Two-electron density-matrix bounds for the cyclopropyl radical (C₃H₅), (7e, 7o)

The model geometry is Cs, with these bond lengths in Å: C1–C2, C1–C3 1.47; C2–C3 1.53; C1–H1 1.08; C2–H2, C3–H5 1.09; C2–H3, C3–H4 1.09. Angles: H2–C2–C3 117°, H3–C2–C3 119°, H1–C1–C2 132°. Dihedrals: C1–C2–C3–H4 108°, H2–C2–C3–C1 109°, H1–C1–C2–C3 about −123°. H is the Coulomb Hamiltonian of 7 electrons in the 7 natural orbitals of a ²A′ CASSCF/def2-SVP solution, with 8 inner orbitals (5 a′, 3 a″) kept full. This finite model is defined by its integrals in double precision, and its lower bounds say nothing about the continuum.

Orbitals (Cs labels; main atomic weights):
1 (a′): σ(C2–H2, C3–H5); C2/C3 2p 44%, H2/H5 1s 37%
2 (a′): σ(C1–H1); H1 1s 42%, C1 2p 33%
3 (a″): σ(C2–H2, C3–H5); H2/H5 1s 46%, C2/C3 2p 41%
4 (a′): on C1; C1 2p 83%, C1 2s 9%
5 (a′): σ*(C–H); H2/H5 1s 32%, H1 1s 26%, C2/C3 2p 13%
6 (a″): σ*(C2–H2, C3–H5); H2/H5 1s 52%, C2/C3 2p 30%
7 (a′): σ*(C1–H1); H1 1s 27%, H2/H5 1s 22%, C1 2p 16%

The determinant Φ with occupations |2221000⟩ and unpaired spins up lies at −116.3294 hartree. E is H's lowest doublet eigenvalue, in millihartree (mEh) from there, and −E will be called the correlation energy. How closely does each positivity condition bound E, and what does it forbid?

Energy bounds are rounded outwards (lower ones down, upper ones up). The gaps and percentages that follow come from the printed numbers, and are rounded down where marked ≥.

⟨H⟩ is linear in the one- and two-electron density matrices (the moments), so its minimum under conditions that every state obeys is a lower bound, here certified in interval arithmetic. The minimizing moments are called the optimum. With annihilators a, occupations n = a†a and their total N, ⟨B†B⟩ ≥ 0 for any linear combination B of monomials aa (D), a†a† (Q) or a†a (G). For aaa (T1) or a†aa (T2), the three-electron terms cancel in ⟨B†B + BB†⟩ ≥ 0. With S_z = S = 1/2, the sum rules are ⟨X(N↑ − 4)⟩ = ⟨X(N↓ − 3)⟩ = ⟨XS₊⟩ = 0 for X = 1 or a†a. They fix 6 ↑↑, 12 ↑↓ and 3 ↓↓ electron pairs, and 3, 12 and 6 hole pairs. The 923 distinct moments fill blocks of these sizes.
operators | A′ | A″
D, Q, ΔS_z = 0 | 29 | 20
D, Q, ΔS_z = ±1 | 11 | 10
G, ΔS_z = 0 | 58 | 40
G, ΔS_z = ±1 | 29 | 20
T1, ΔS_z = ±1/2 | 75 | 72
T1, ΔS_z = ±3/2 | 15 | 20
T2, ΔS_z = ±1/2 | 260 | 230
T2, ΔS_z = ±3/2 | 75 | 72

H couples Φ by V = 120 mEh to a function with occupations |1211110⟩ that lies Δ = 2426 above it, so those two alone reach about Δ/2 − √(V² + Δ²/4) = −5.9. Full CI (404 ²A′ functions) gives a state Ψ with the leading weights |2221000⟩ 0.974, |1211110⟩ 0.0043, |1211011⟩ 0.0032, |2021101⟩ 0.0031, |2201020⟩ 0.0024, |2021002⟩ 0.0020 and occupations 1.984, 1.983, 1.982, 1.000, 0.018, 0.017, 0.016. Ψ proves E ≤ −47.3450 and is numerically exact, so a lower bound's gap to that is its own slack. Among cheaper upper bounds, CISD (89 functions) gives −46.53, CISDT (239 functions) gives −46.59 and CISDTQ (361 functions) gives −47.3413, with excitations counted by orbital occupations.

In the ladder, Pauli caps each spin orbital at one electron. An eigenvalue is the least value of a condition's mean square over B with coefficients of norm 1, and the last column has those below −10⁻⁵ of the next two conditions, at each optimum.
conditions | E ≥ | gap | gap over −E | seconds | eigenvalues
D | −2687 | 2639.655 | 5575% | 0.6 | Q −2.5, G −8.9
D+Pauli | −1849 | 1801.655 | 3805% | 0.6 | Q −1.0, G −3.6
DQ | −80.3 | 32.955 | 70% | 0.6 | G −0.17, T1 −0.031
DG | −47.958 | 0.613 | 1.3% | 0.9 | Q −0.0081, T1 −0.0085
DQG | −47.682 | 0.337 | 0.71% | 1.0 | T1 −0.0013, T2 −0.0020
DQG+T1 | −47.3996 | 0.0546 | 0.12% | 1.7 | T2 −0.00018
DQG+T2 | −47.3471 | 0.0021 | 0.0044% | 12 | –
DQG+T1+T2 | −47.3470 | 0.0020 | 0.0042% | 12 | –

D alone lets orbital 2 [σ(C1–H1)] hold 3.49 electrons, and Pauli closes 32% of the D gap.

The D+Pauli optimum violates Q, for example on orbitals 2 [σ(C1–H1)] and 4 [on C1]. For B = a†₂↓a†₄↑, B†B = (1−n₂↓)(1−n₄↑) = 1 − n₂↓ − n₄↑ + n₂↓n₄↑ has the mean 0.001 in Ψ, but −0.965 in that optimum. In all, Q closes 98% of the D+Pauli gap. Imposing this inequality alone gives E ≥ −1778, or 4.0% of the gain from Q. All of Q on these 2 orbitals gives E ≥ −1515, or 19% of that gain.

The DQ optimum violates G, for example on orbitals 1, 3 [σ(C2–H2, C3–H5)]. Take B₁ = a†₃↑a₁↓ and B₂ = a†₁↑a₃↓.
rounded mean of | Ψ | DQ
B₁†B₁ = n₁↓(1−n₃↑) = n₁↓ − n₁↓n₃↑ | 0.005 | −0.003
B₂†B₂ = (1−n₁↑)n₃↓ = n₃↓ − n₁↑n₃↓ | 0.004 | −0.003
B₁†B₂ = a†₁↓a₃↑a†₁↑a₃↓ = −a†₁↑a†₁↓a₃↓a₃↑ | −0.004 | −0.008
The last column's −0.003 for B₁ is already impossible, and the cross term makes it worse. For B = B₁ + B₂, ⟨B†B⟩ = −0.003 − 0.003 − 2×0.008 = −0.022, against 0.001 in Ψ. In all, G closes 99% of the DQ gap. Imposing this 2×2 block alone gives E ≥ −78.1, or 6.7% of the gain from G. All of G on these 2 orbitals gives E ≥ −76.7, or 11% of that gain.

The DG optimum violates Q, for example on orbitals 2 [σ(C1–H1)], 3 [σ(C2–H2, C3–H5)] and 5 [σ*(C–H)]. Take B₁ = a†₅↑a†₅↓, B₂ = a†₂↑a†₂↓ and B₃ = a†₃↑a†₃↓.
rounded mean of | Ψ | DG
B₁†B₁ = (1−n₅↑)(1−n₅↓) = 1 − n₅↑ − n₅↓ + n₅↑n₅↓ | 0.9850 | 0.9880
B₂†B₂ = (1−n₂↑)(1−n₂↓) = 1 − n₂↑ − n₂↓ + n₂↑n₂↓ | 0.0071 | 0.0071
B₃†B₃ = (1−n₃↑)(1−n₃↓) = 1 − n₃↑ − n₃↓ + n₃↑n₃↓ | 0.0048 | 0.0045
B₁†B₂ = a₅↓a₅↑a†₂↑a†₂↓ = a†₂↑a†₂↓a₅↓a₅↑ | −0.0410 | −0.0414
B₁†B₃ = a₅↓a₅↑a†₃↑a†₃↓ = a†₃↑a†₃↓a₅↓a₅↑ | −0.0269 | −0.0458
B₂†B₃ = a₂↓a₂↑a†₃↑a†₃↓ = a†₃↑a†₃↓a₂↓a₂↑ | 0.0003 | −0.0030
For B = B₁ + 7B₂ + 10B₃, the last column gives ⟨B†B⟩ = 0.9880 + 49×0.0071 + 100×0.0045 − 14×0.0414 − 20×0.0458 − 140×0.0030 = −0.1297, against 0.7429 in Ψ. In all, Q closes 45% of the DG gap. Imposing this 3×3 block alone gains next to nothing. All of Q on these 3 orbitals gains next to nothing.

The DQG optimum violates T1, for example on orbitals 2 [σ(C1–H1)], 3 [σ(C2–H2, C3–H5)] and 4 [on C1]. Take B₁ = a₄↓a₃↓a₂↑ and B₂ = a₄↓a₄↑a₃↓ (braces are anticommutators).
rounded mean of | Ψ | DQG
{B₁†, B₁} = n₂↑n₃↓n₄↓ + (1−n₂↑)(1−n₃↓)(1−n₄↓) = 1 − n₂↑ − n₃↓ − n₄↓ + n₂↑n₃↓ + n₂↑n₄↓ + n₃↓n₄↓ | 0.00127 | 0.00136
{B₂†, B₂} = n₃↓n₄↑n₄↓ + (1−n₃↓)(1−n₄↑)(1−n₄↓) | 0.00055 | 0.00017
{B₁†, B₂} = −[n₃↓n₄↓ − (1−n₃↓)(1−n₄↓)]a†₂↑a₄↑ = (1 − n₃↓ − n₄↓)a†₂↑a₄↑ | 0.00057 | 0.00110
In the last column the cross term's size exceeds the Cauchy–Schwarz limit √(0.00136×0.00017) = 0.00048. For B = B₁ − B₂, ⟨B†B + BB†⟩ = 0.00136 + 0.00017 − 2×0.00110 = −0.00067, against 0.00068 in Ψ. In all, T1 closes 84% of the DQG gap. Imposing this 2×2 block alone gains next to nothing. All of T1 on these 3 orbitals gains next to nothing.

The DQG optimum violates T2, for example on orbitals 5 [σ*(C–H)], 6 [σ*(C2–H2, C3–H5)] and 7 [σ*(C1–H1)]. Take B₁ = a†₆↑a₇↓a₆↓ and B₂ = a†₆↑a₆↓a₅↓.
rounded mean of | Ψ | DQG
{B₁†, B₁} = (1−n₆↑)n₆↓n₇↓ + n₆↑(1−n₆↓)(1−n₇↓) = n₆↑ − n₆↑n₆↓ − n₆↑n₇↓ + n₆↓n₇↓ | 0.0025 | 0.0018
{B₂†, B₂} = n₅↓(1−n₆↑)n₆↓ + (1−n₅↓)n₆↑(1−n₆↓) | 0.0020 | 0.0016
{B₁†, B₂} = −[(1−n₆↑)n₆↓ − n₆↑(1−n₆↓)]a†₇↓a₅↓ = (n₆↑ − n₆↓)a†₇↓a₅↓ | 0.0020 | 0.0024
In the last column the cross term's size exceeds the Cauchy–Schwarz limit √(0.0018×0.0016) = 0.0017. For B = B₁ − B₂, ⟨B†B + BB†⟩ = 0.0018 + 0.0016 − 2×0.0024 = −0.0014, against 0.0005 in Ψ. In all, T2 closes 99.4% of the DQG gap. Imposing this 2×2 block alone gains next to nothing. All of T2 on these 3 orbitals gives E ≥ −47.679, or 0.9% of the gain from T2.

T2 closes 96% of the DQG+T1 gap. Its eigenvalue −0.00018 at that optimum belongs to B = 0.31 n₂↓a₂↑ + 0.24 a†₇↑a₅↑a₂↑ + 0.24 a†₁↓a₃↓a₃↑ − 0.23 n₇↑a₂↑ + 0.21 a†₅↑a₇↑a₂↑ + …

The optima's moments, here and above, are uncertified. In this selection, n with no arrow counts both spins, and S is an orbital's spin.
rounded mean of | Ψ | DQG+T1+T2 | DQG+T1 | DQG | DQ
n₁ | 1.984 | 1.984 | 1.984 | 1.984 | 1.977
n₂ | 1.983 | 1.983 | 1.983 | 1.983 | 1.978
n₃ | 1.982 | 1.982 | 1.982 | 1.981 | 1.977
n₄ | 1.000 | 1.000 | 1.000 | 1.000 | 1.000
n₅ | 0.018 | 0.018 | 0.018 | 0.019 | 0.023
n₆ | 0.017 | 0.017 | 0.017 | 0.017 | 0.023
n₇ | 0.016 | 0.016 | 0.016 | 0.016 | 0.022
a†₆↑a†₆↓a₃↓a₃↑ | −0.049 | −0.049 | −0.049 | −0.049 | −0.086
a†₇↑a†₇↓a₂↓a₂↑ | −0.045 | −0.045 | −0.045 | −0.046 | −0.079
a†₅↑a†₅↓a₂↓a₂↑ | −0.041 | −0.041 | −0.041 | −0.043 | −0.057
S₁·S₃ | −0.006 | −0.006 | −0.006 | −0.005 | −0.006
S₅·S₇ | −0.004 | −0.004 | −0.004 | −0.003 | −0.002

So −47.3470 ≤ E ≤ −47.3450. CISD provably holds at least 46.53/47.682 ≥ 97.5% of the correlation energy by DQG, and 46.53/47.3470 ≥ 98.2% by DQG+T1+T2.